Free energy of the Blume–Capel model on the kagome lattice

The infinite kagome lattice has sites A, B and C in each cell (x,y). The bonds are A–B, A–B(−1,0), A–C, A–C(0,−1), B–C, B–C(1,−1) and their translates, where a bare letter means cell 0. Each site has a spin σ = +1, 0 or −1. The Boltzmann weight has a factor (3/5)^(σᵢσⱼ) for each bond and (2/3)^(σᵢ²) for each site. Z sums these weights on a box of N sites with free boundaries. Bound p = lim (ln Z)/N, which is −βf per site.

Bounds are rounded outwards (lower ones down, upper ones up). Gaps and percentages come from the printed numbers.

Give the states +, 0, − independent probabilities (2/7, 3/7, 2/7) on every site. By Gibbs–Bogoliubov, p is at least any state's entropy plus its mean log weight, here 1.07899 + (4/7) ln(2/3), so p ≥ 0.8472.

Order the sites by y, then x, then letter, and write the weight as a product of one factor W per site, which depends on that site and on a few earlier ones, its shield. Summing over the last site turns its W into a number R(shield), and so on backwards, so each site multiplies Z by between min R and max R. Moving a positive factor from some sites in one W to their translates in another leaves p unchanged, and can make R more even. Each site is numbered 0, and its shield 1, 2, … is the first k of its list.
A: B(−1,0), C(0,−1), C(1,−1), C(−1,0), C(2,−1), C(−2,0), C(3,−1)
B: A, C(1,−1), C(2,−1), C(−1,0), C(3,−1), C(−2,0), C(4,−1)
C: B, A, C(−1,0), C(2,−1), C(−2,0), C(1,−1), C(3,−1)
Shield states are listed up to reversing all spins.

With nothing moved, only the sites that interact with site 0 matter.
A: W = (3/5)^(σ₀σ₁ + σ₀σ₂) · (2/3)^(σ₀²), so R(++) = 6/25 + 1 + 50/27 = 2087/675, R(+0) = R(0+) = 2/5 + 1 + 10/9 = 113/45, R(+−) = R(00) = 2×2/3 + 1 = 7/3.
B: W = (3/5)^(σ₀σ₁ + σ₀σ₂) · (2/3)^(σ₀²), so R(++) = 6/25 + 1 + 50/27 = 2087/675, R(+0) = R(0+) = 2/5 + 1 + 10/9 = 113/45, R(+−) = R(00) = 2×2/3 + 1 = 7/3.
C: W = (3/5)^(σ₀σ₁ + σ₀σ₂) · (2/3)^(σ₀²), so R(++) = 6/25 + 1 + 50/27 = 2087/675, R(+0) = R(0+) = 2/5 + 1 + 10/9 = 113/45, R(+−) = R(00) = 2×2/3 + 1 = 7/3.
Hence 7/3 × 7/3 × 7/3 ≤ e^(3p) ≤ 2087/675 × 2087/675 × 2087/675, and 0.847 ≤ p ≤ 1.129.

At k = 2, move factors from 1 of A to 0 of B; 2 of A to 0 of C; 2 of C to 0 of A; 1 of C to 0 of B; 1,2 of A to 0,2 of B and 1,2 of C to 0,1 of B.
A: W = (3/5)^(σ₀σ₁ + σ₀σ₂) · (2/3)^(σ₀²) · (13/14)^(−σ₀² + σ₁² + σ₂²) · (13/15)^(σ₁σ₂), so R(++) = 0.1931 + 0.7473 + 1.4903 ≈ 2.431, R(+0) = R(0+) = 0.400 + 0.929 + 1.111 = 2.440, R(+−) = 2×0.714 + 0.995 = 2.423, R(00) = 2×0.718 + 1 = 2.436.
B: W = (3/5)^(σ₀σ₁ + σ₀σ₂) · (2/3)^(σ₀²) · (14/13)^(2σ₀²) · (15/13)^(σ₀σ₁ + σ₀σ₂), so R(++) = 0.371 + 1 + 1.613 = 2.984, R(+0) = R(0+) = 0.535 + 1 + 1.117 = 2.652, R(+−) = R(00) = 2×0.773 + 1 = 2.546.
C: W = (3/5)^(σ₀σ₁ + σ₀σ₂) · (2/3)^(σ₀²) · (14/13)^(σ₀² − σ₁² − σ₂²) · (13/15)^(σ₁σ₂), so R(++) = 0.1931 + 0.7473 + 1.4903 ≈ 2.431, R(+0) = R(0+) = 0.400 + 0.929 + 1.111 = 2.440, R(+−) = 2×0.714 + 0.995 = 2.423, R(00) = 2×0.718 + 1 = 2.436.
Hence, rounding outwards, 2.423 × 2.546 × 2.423 ≤ e^(3p) ≤ 2.440 × 2.984 × 2.440, and 0.901 ≤ p ≤ 0.960.

Next, arbitrary moved factors are optimized for each side separately, the lower one by a local search. The upper bound is then the Markov entropy decomposition, which replaces the entropy per site by that of a site given its shield. Gaps are relative to Δ = p − 0.8283, the gain over uniformly random states, which is 0.0932 at the midpoint of the best bounds.
k | shield states | p ≥ | p ≤ | gap/Δ | time
2 | 15 | 0.904 | 0.938 | 36% | 0.1 s
3 | 42 | 0.9194 | 0.9234 | 4.3% | 0.1 s
4 | 123 | 0.9203 | 0.9226 | 2.5% | 0.2 s
5 | 366 | 0.92117 | 0.92180 | 0.68% | 0.3 s
6 | 1,095 | 0.92143 | 0.92158 | 0.16% | 2 s
7 | 3,282 | 0.921492 | 0.921520 | 0.030% | 23 s

Adding C(1,−1) for A, C(2,−1) for B and C(−1,0) for C at k = 3 divides the gap by 8.5, while adding C(−1,0) for A, C(−1,0) for B and C(2,−1) for C at k = 4 removes 43% of it. The Bethe approximation, 0.9410, lies 21% of Δ above the best upper bound. At k = 5, the upper bound is 1.129 with nothing moved, 1.0379 with one-site factors, 0.92204 with pairs, 0.92181 with triples and 0.92180 with four-site factors, as with all factors.

The local distribution that attains the k = 7 upper bound has, uncertified, ⟨σᵢσⱼ⟩ = −0.138 and ⟨σᵢ²⟩ = 0.626, against 0 and 0.571 in the product state. With the weight (2/3)^(σᵢ²) changed to w^(σᵢ²), the bounds on p are these.
w | product state ≥ | k = 5 ≥ | k = 5 ≤
1/3 | 0.510 | 0.55010 | 0.55027
1/2 | 0.693 | 0.75179 | 0.75220
3/5 | 0.788 | 0.85668 | 0.85723
2/3 | 0.847 | 0.92117 | 0.92180
3/4 | 0.916 | 0.99650 | 0.99724
4/5 | 0.955 | 1.03919 | 1.03999
7/8 | 1.011 | 1.10005 | 1.10093